12 repelling beads joined by 11 springs into a tree

Classical beads a to l move in three dimensions. Each of the springs ab, bc, bl, cd, ci, de, ef, fg, fh, ij, ik has the energy r²/2, and each of the 66 pairs of beads adds 1/r³, r being their distance. Springs can cross. Enclose the lowest energy E₀.

Bounds are rounded outwards (lower ones down, upper ones up), the best c down, and energies in other dimensions up. Unless stated otherwise, gaps come from the printed bounds.

For any w > 0, 1/r³ ≥ m(w) − wr²/2 with m = (5/2)(w/3)^(3/5), and equality at w = 3/r⁵. Giving each pair a weight w leaves Σ m(w) plus a quadratic form in the positions, with the matrix Ω = L − L(w), where L is the springs' graph Laplacian and L(w) that of the weights. So Ω ⪰ 0 proves E₀ ≥ Σ m(w).

Equal weights. The degrees are 1, 3, 3, 2, 2, 3, 1, 1, 3, 1, 1, 1, and det(λ − L) = λ(λ − 1)³(λ − 2)(λ − 3)(λ² − 4λ + 1)(λ⁴ − 10λ³ + 29λ² − 20λ + 2). Its lowest nonzero root, 0.12, must cover the eigenvalue 12w of L(w), so w = 0.01 and E₀ ≥ 5.38.

Paths. There are 11, 14, 13, 12, 8, 8 pairs at graph distances D = 1, 2, 3, 4, 5, 6. Try w = c/D⁵. By Cauchy–Schwarz a pair's r² is at most D times the sum of r² along a shortest path, so it loads each spring there by c/D⁴, shared equally among such paths. The loads, divided by c, are
bc ci: 1 + 4/16 + 7/81 + 7/256 + 4/625 + 4/1296 = 1.3732
cd: 1 + 3/16 + 7/81 + 8/256 + 8/625 + 8/1296 = 1.3241
ef: 1 + 3/16 + 3/81 + 4/256 + 8/625 + 8/1296 = 1.2591
de: 1 + 2/16 + 5/81 + 8/256 + 8/625 + 8/1296 = 1.237
ab bl ij ik: 1 + 2/16 + 2/81 + 3/256 + 1/625 + 2/1296 = 1.1646
fg fh: 1 + 2/16 + 1/81 + 1/256 + 2/625 + 4/1296 = 1.1475
Loads up to 1 keep Ω ⪰ 0, so c ≈ 0.7282. The unrounded c gives m ≈ 1.0691, 0.1336, 0.0396, 0.0167, 0.0086, 0.0049 and E₀ ≥ 14.45. Testing Ω directly allows c = 0.8071, for 15.37.

Free weights. E is convex in the Gram matrix of the beads, so its minimum in 11 dimensions is easy to find, and its unrounded distances give the best w, here rounded down.
pairs | D | r | w | m | r in 3D
ab bl ij ik | 1 | 1.305 | 0.792 | 1.1244 | 1.31
bc ci | 1 | 1.378 | 0.604 | 0.9556 | 1.38
cd | 1 | 1.351 | 0.666 | 1.0133 | 1.35
de | 1 | 1.311 | 0.773 | 1.1081 | 1.31
ef | 1 | 1.326 | 0.73 | 1.0707 | 1.33
fg fh | 1 | 1.297 | 0.818 | 1.1464 | 1.30
ac cj ck cl | 2 | 2.392 | 0.0382 | 0.1823 | 2.39
al jk | 2 | 2.108 | 0.072 | 0.2667 | 2.10
bd di | 2 | 2.351 | 0.0418 | 0.1925 | 2.35
bi | 2 | 2.411 | 0.0368 | 0.1783 | 2.41
ce | 2 | 2.662 | 0.0224 | 0.1324 | 2.66
df | 2 | 2.638 | 0.0234 | 0.1359 | 2.64
eg eh | 2 | 2.311 | 0.0455 | 0.2025 | 2.31
gh | 2 | 2.162 | 0.0635 | 0.2474 | 2.16
ad dj dk dl | 3 | 3.219 | 0.00867 | 0.0749 | 3.22
ai bj bk il | 3 | 3.280 | 0.0079 | 0.0708 | 3.29
be ei | 3 | 3.541 | 0.00538 | 0.0563 | 3.54
cf | 3 | 3.989 | 0.00297 | 0.0394 | 3.99
dg dh | 3 | 3.524 | 0.00552 | 0.0571 | 3.52
ae ej ek el | 4 | 4.285 | 0.00207 | 0.0317 | 4.28
aj ak jl kl | 4 | 4.040 | 0.00278 | 0.0379 | 3.77–4.32
bf fi | 4 | 4.809 | 0.00116 | 0.0224 | 4.81
cg ch | 4 | 4.827 | 0.00114 | 0.0222 | 4.83
af fj fk fl | 5 | 5.473 | 0.000611 | 0.0153 | 5.47
bg bh gi hi | 5 | 5.611 | 0.000539 | 0.0141 | 5.61
ag ah gj gk gl hj hk hl | 6 | 6.232 | 0.000319 | 0.0103 | 6.04–6.41
Ω has the diagonal 0.072, 0.71, 0.946, 0.408, 0.365, 0.603, 0.064, 0.064, 0.71, 0.072, 0.072, 0.072, and exact elimination finds only the positive pivots 0.07, 0.112, 0.194, 0.222, 0.187, 0.272, 0.0004, 0.0003, 0.02, 0.0002, 0.0002. So E₀ ≥ 16.0569. Weights of 14 digits (0.03 s) give 16.0639, and with the best of 150 descents in 3D,
16.0639 ≤ E₀ ≤ 16.0663.

Relative to the upper bound, the gap is 67% with equal weights, 10% with paths, 4.3% with the best c and 0.015% with free weights. The relaxed optimum spans 5 dimensions (numerically), with Σx² = 62.5, 17.0, 2.34, 2.22, 2.22 along its principal axes. The trial has Σx² = 62.4, 17.1, 6.75. Of the gap, from unrounded values, 0.4% is the quadratic form Ω, and the tangents lose 99.6%, led by the rows of aj (89.5%) and ag (9.1%). The best energies found in 1D (38.4450) and in 2D (16.1216) obey the same bound.